Delsarte–Yudin bounds for 29 particles on the sphere S³ with the soft-core repulsion 1/(1 + (r/1.5)⁶)

N = 29 classical particles lie on the unit sphere in ℝ⁴, and r is the chord between two. The energy E sums 1/(1 + (r/1.5)⁶) over all 406 pairs, and E₀ is its minimum. Particles may coincide.

Bounds are rounded outwards (lower ones down, upper ones up). Gaps and the slack on the trial come from the printed bounds.

Write 1/(1 + (r/1.5)⁶) as f(t), with t = x·y = 1 − r²/2. The zonal polynomials of S³ are P₁ = t, P₂ = (4t² − 1)/3, P₃ = 2t³ − t, P₄ = (16t⁴ − 12t² + 1)/5, P₅ = (16t⁵ − 16t³ + 3t)/3, … By the addition theorem, each structure factor S_k = 1 + (2/29) Σ_pairs P_k(t) is a sum of squares. For h = Σ c_k P_k,
E = 420.5 c₀ − 14.5 h(1) + Σ_pairs (f − h) + 14.5 Σ_(k≥1) c_k S_k,
so E₀ ≥ 420.5 c₀ − 14.5 h(1) if h ≤ f and c₁, c₂, … ≥ 0. Numerically f = 0.598 + 0.547 P₁ + 0.000239 P₂ − 0.151 P₃ − 0.0372 P₄ + 0.0293 P₅ + 0.0180 P₆ + … The negative P₃ term rules out h = f.

Linear programs find h, and interval arithmetic proves h ≤ f. The dual optimum (uncertified) gives a particle w partners at each contact point t, and its first negative S_k shows the least degree worth trying next.
degree | t (w) with w ≥ 0.01 | f(t) | lower bound | next S_k ≤ −0.002 (k ≤ 20) | seconds
1 | −0.417 (20.5), 1 (7.5) | 0.334, 1 | 208.221 | – | 0.03

The best of 300 descents puts the particles on 4 sites, to within r = 0.02: 1 site holding 8 and 3 sites holding 7. Pairs of sites lie at t = −0.357 (×3), −0.308 (×3). Its S_k start 0.0085, 3.3, 13, 6.7, 3.9, 9.6. Its verified energy gives 208.221 ≤ E₀ ≤ 209.075. Random positions average 242.80, so the correlation energy (the amount that the upper bound saves) is 33.73. Relative to the correlation energy, the gap is 2.5% at degree 1.

A short certificate is exactly
h = 0.5295 + 0.47 P₁,
with h ≤ f proved on 9 subintervals. It has h(1) = 0.9995 against f(1) = 1, so E₀ ≥ 208.162. Its slack on the trial is 0.913. From unrounded values, S₁ supplies 6.3% of that. The table shares out the rest, assigning the trial's pairs to the nearest local minimum of f − h.
t | P₁ | f | h | pairs | share of slack
−0.418 | −0.418 | 0.3331 | 0.3330 | 315 | 88.7%
1 | 1 | 1.0000 | 0.9995 | 91 | 5.0%

The same h gives E₀ ≥ 0.26475N² − 0.49975N for every N.
N | lower | trial's sites × occupancy | upper
27 | 179.509 | 3×7 + 1×6 | 180.299
28 | 193.571 | 4×7 | 194.328
29 | 208.162 | 1×8 + 3×7 | 209.075
30 | 223.282 | 2×8 + 2×7 | 224.277
31 | 238.93 | 3×8 + 1×7 | 239.95

Must particles come close? If all pairs have r ≥ r₀, h ≤ f is only needed there, and degree 20 gives E ≥ 208.285 for r₀ = 0.05, E ≥ 208.478 for r₀ = 0.1 and E ≥ 210.11 for r₀ = 0.2. The last exceeds the upper bound, so every ground state has a pair with r < 0.2.